Exactly solvable pieces for the spin-1/2 Heisenberg model on the anisotropic J₁–J₂ square lattice, J = (1, 2/3, 1/3)

Spins 1/2 sit on the infinite anisotropic J₁–J₂ square lattice (chains coupled by rungs and diagonals). Its 2D cell has one site (A), and A(1,0) is A shifted by (1,0) cells. Each cell's four bonds form three symmetry classes:
class 1, J₁ = 1: A–A(1,0) (making chains)
class 2, J₂ = 2/3: A–A(0,1) (making chains)
class 3, J₃ = 1/3: A–A(1,1), A–A(1,−1) (second neighbours, making separate nets)
H = Σ J Sᵢ·Sⱼ counts each bond once, with ħ = 1. Bound the ground-state energy per site, e.

Decimal bounds are rounded outwards (lower ones down, upper ones up). Gaps and percentages come from the printed numbers.

Let cₖ be the mean of ⟨S·S⟩ over class k. The classes have 1, 1 and 2 bonds per site, so e = c₁ + (2/3)c₂ + (2/3)c₃. An operator inequality on a small piece, averaged over its symmetry copies, constrains c₁, c₂ and c₃ in any state. Minimizing e under such constraints gives a lower bound. A piece's sites are numbered as listed, and a sum of spins shares its letter with its quantum number.

Single bonds allow −3/4 ≤ c₁, c₂, c₃ ≤ 1/4, so e ≥ −7/4, with the optimum c = (−3/4, −3/4, −3/4).

Stars.
(a) On the four-arm star {A, A(1,0), A(−1,0), A(0,1), A(0,−1)}, K = S₂+S₃+S₄+S₅ and T = S₁+K give S₁·K = (1/2)T(T+1) − (1/2)K(K+1) − 3/8, with minimum −3/2 at (K, T) = (2, 3/2) (next −1 at (1, 1/2), then 0 at (0, 1/2)). Its bonds 1–2, 1–3 (class 1) and 1–4, 1–5 (class 2) give 2c₁ + 2c₂ ≥ −3/2, which the last optimum's −3 violates.
(b) On the six-arm star {A, A(1,0), A(−1,0), A(1,1), A(1,−1), A(−1,1), A(−1,−1)}, K = S₂+…+S₇ and T = S₁+K give S₁·K = (1/2)T(T+1) − (1/2)K(K+1) − 3/8, with minimum −2 at (K, T) = (3, 5/2) (next −3/2 at (2, 3/2), then −1 at (1, 1/2)). Its bonds 1–2, 1–3 (class 1) and 1–4, 1–5, 1–6, 1–7 (class 3) give 2c₁ + 4c₃ ≥ −2, which the last optimum's −9/2 violates.
By (a) and (b), e = (1/3)(2c₁ + 2c₂) + (1/6)(2c₁ + 4c₃) ≥ −1/2 − 1/3 = −5/6, now at c = (−1/2, −1/4, −1/4).

Simplices.
(c) On the triangle {A, A(−1,0), A(0,1)}, T = S₁+S₂+S₃ gives S₁·S₂ + S₁·S₃ + S₂·S₃ = (1/2)T(T+1) − 9/8, with minimum −3/4 at T = 1/2 (next 3/4 at 3/2). Its bonds 1–2 (class 1), 1–3 (class 2) and 2–3 (class 3) give c₁ + c₂ + c₃ ≥ −3/4, which the last optimum's −1 violates.
The new optimum also rests on a piece of an earlier kind.
(d) On the two-arm star {A, A(1,0), A(−1,0)}, K = S₂+S₃ and T = S₁+K give S₁·K = (1/2)T(T+1) − (1/2)K(K+1) − 3/8, with minimum −1 at (K, T) = (1, 1/2) (next 0 at (0, 1/2), then 1/2 at (1, 3/2)). Its two bonds of class 1 give 2c₁ ≥ −1, which the last optimum's −1 just meets.
By (d) and (c), e = (1/6)(2c₁) + (2/3)(c₁ + c₂ + c₃) ≥ −1/6 − 1/2 = −2/3, now at c = (−1/2, 0, −1/4).

Complete multipartite pieces gain nothing, as c = (−1/2, 0, −1/4) still satisfies all 7 inequalities kept for these pieces, which aren't listed here.

Pieces with weighted inner bonds.
(e) On the braced square {A, A(0,1), A(1,0), A(−1,0)}, K = S₃+S₄, L = S₂+K and T = S₁+L give 3S₁·L + S₂·K = (3/2)T(T+1) − L(L+1) − (1/2)K(K+1) − 3/2, with minimum −13/4 at (K, L, T) = (1, 1/2, 0) and (1, 3/2, 1) (next −9/4 at (0, 1/2, 0)). Its bonds 1–3, 1–4 (class 1), 1–2 (class 2) and 2–3, 2–4 (class 3), counted with their weights, give 6c₁ + 3c₂ + 2c₃ ≥ −13/4, which the last optimum's −7/2 violates.
(f) On the bow tie {A, A(1,0), A(0,−1), A(−1,0), A(0,1)}, K = S₂+S₃, L = S₄+S₅, M = K+L and T = S₁+M give 2S₁·M + S₄·S₅ + S₂·S₃ = T(T+1) − M(M+1) + (1/2)L(L+1) + (1/2)K(K+1) − 9/4, with minimum −5/2 at (K, L, M, T) = (0, 1, 1, 1/2) and (1, 1, 2, 3/2) (next −3/2 at (0, 0, 0, 1/2) and (1, 1, 1, 1/2)), up to swapping like groups of sites. Its bonds 1–2, 1–4 (class 1), 1–3, 1–5 (class 2) and 2–3, 4–5 (class 3), counted with their weights, give 4c₁ + 4c₂ + 2c₃ ≥ −5/2, which the last optimum's −5/2 just meets.
(g) On the 6-site piece {A, A(0,1), A(1,0), A(−1,0), A(1,1), A(−1,1)}, K = S₁+S₂, L = S₃+S₄+S₅+S₆ and T = K+L give K·L + 3S₁·S₂ = (1/2)T(T+1) − (1/2)L(L+1) + K(K+1) − 9/4, with minimum −9/4 at (K, L, T) = (0, 0, 0), (0, 1, 1), (0, 2, 2) and (1, 2, 1) (next −5/4 at (1, 1, 0)). Its bonds 1–3, 1–4, 2–5, 2–6 (class 1), 1–2 (class 2) and 1–5, 1–6, 2–3, 2–4 (class 3), counted with their weights, give 4c₁ + 3c₂ + 4c₃ ≥ −9/4, which the last optimum's −3 violates.
By (e), (f) and (g), e = (1/14)(6c₁ + 3c₂ + 2c₃) + (1/42)(4c₁ + 4c₂ + 2c₃) + (5/42)(4c₁ + 3c₂ + 4c₃) ≥ −13/56 − 5/84 − 15/56 = −47/84, now at c = (−13/28, −5/28, 1/28).

Trial states give upper bounds.
Put A up, reversing with each step along the first axis. Then 1 of 1, 0 of 1 and 2 of 2 bonds are antiparallel, so c = (−1/4, 1/4, −1/4) and e ≤ −1/4 = −0.25.
On each antiparallel bond of class 1, with i up and j down, now apply exp(−2iθ SˣᵢSʸⱼ), and write s = sin θ, u = cos θ. These gates commute, and a partner of spin S shortens a site's mean spin by u^(2S). Summing 2S over a site's partners gives m = 2. With g = uᵐ⁻¹, a gated bond's ⟨S·S⟩ is multiplied by gᵢgⱼ + s(gᵢ + gⱼ), and any other's by u^(2S) for each partner that its ends don't share:
  c₁ = −(1/4)u² − (1/2)su
  c₂ = (1/4)u⁴
  c₃ = −(1/4)u⁴
At s = 0.53, c ≈ (−0.40449, 0.12928, −0.12928) and e ≤ −0.4044.
Or isolate the bond {A, A(1,0)}, repeated by (1,1) and (1,−1). Rotation-averaged ground states make all other bonds vanish. So e ≤ (−3/4)/2 = −3/8 = −0.375.

Each row keeps the pieces above it, except in the last column. Gaps run from the exact fractions above to the −0.4044 of the gated state, relative to its magnitude.
pieces added | inequalities kept for these pieces (the strongest for each left side) | e ≥ | gap | e ≥ from these and single bonds
single bonds | 6 | −1.7500 | 333% | −1.7500
stars | 18 | −0.8334 | 106% | −0.8334
simplices | 1 | −0.6667 | 65% | −0.7500
complete multipartite pieces | 7 | −0.6667 | 65% | −0.9167
pieces with weighted inner bonds | 109 | −0.5596 | 38% | −0.5596
The last column also rests on:
  2c₁ + 2c₂ ≥ −2, from equal weights on the square {A, A(1,1), A(1,0), A(0,1)} (opposite corners first)
  2c₁ + 2c₂ + 4c₃ ≥ −2, from equal weights on the square pyramid {A, A(1,0), A(−1,0), A(0,1), A(0,−1)}
  for simplices, e = (1/3)c₁ + (2/3)(c₁ + c₂ + c₃) ≥ −1/4 − 1/2 = −3/4
  for complete multipartite pieces, e = (1/3)c₁ + (1/6)(2c₁ + 2c₂) + (1/6)(2c₁ + 2c₂ + 4c₃) ≥ −1/4 − 1/3 − 1/3 = −11/12
Of the inequalities kept in all rows together, 126 aren't printed above, as no bound in the table needs them.

So −0.5596 ≤ e ≤ −0.4044. The gated state leaves slack 0.9523 in (e), 1.1406 in (f) and 0.5028 in (g). Multiplied by 1/14, 1/42 and 5/42, that is 44%, 17% and 39% of the gap of 0.1552. With e ≤ −0.4044, single bonds and the lettered inequalities force c₁ ≥ −0.500; c₃ ≥ −0.466.

Varying J₃ alone also uses:
  4c₃ ≥ −3/2, from equal weights on the four-arm star {A, A(1,1), A(1,−1), A(−1,1), A(−1,−1)}
  6c₁ + 4c₂ + 12c₃ ≥ −5, from weights 3 (1–2, 1–3, 1–4, 1–5, 1–6, 1–7) and 1 (2–3, 2–4, 5–6, 5–7) on the 7-site piece {A, A(1,0), A(1,1), A(1,−1), A(−1,0), A(−1,1), A(−1,−1)}
The bound is then a broken line:
J₃ | optimal c | e ≥
0 to 7/36 | (−1/2, −1/4, 1/4) | −2/3 + (1/2)J₃
7/36 to 7/18 | (−13/28, −5/28, 1/28) | −7/12 + (1/14)J₃
7/18 to 4/9 | (−1/2, −1/12, 0) | −5/9
4/9 to 1 | (−1/2, 1/4, −1/4) | −1/3 − (1/2)J₃
1 to 2 | (−1/20, −1/20, −3/8) | −1/12 − (3/4)J₃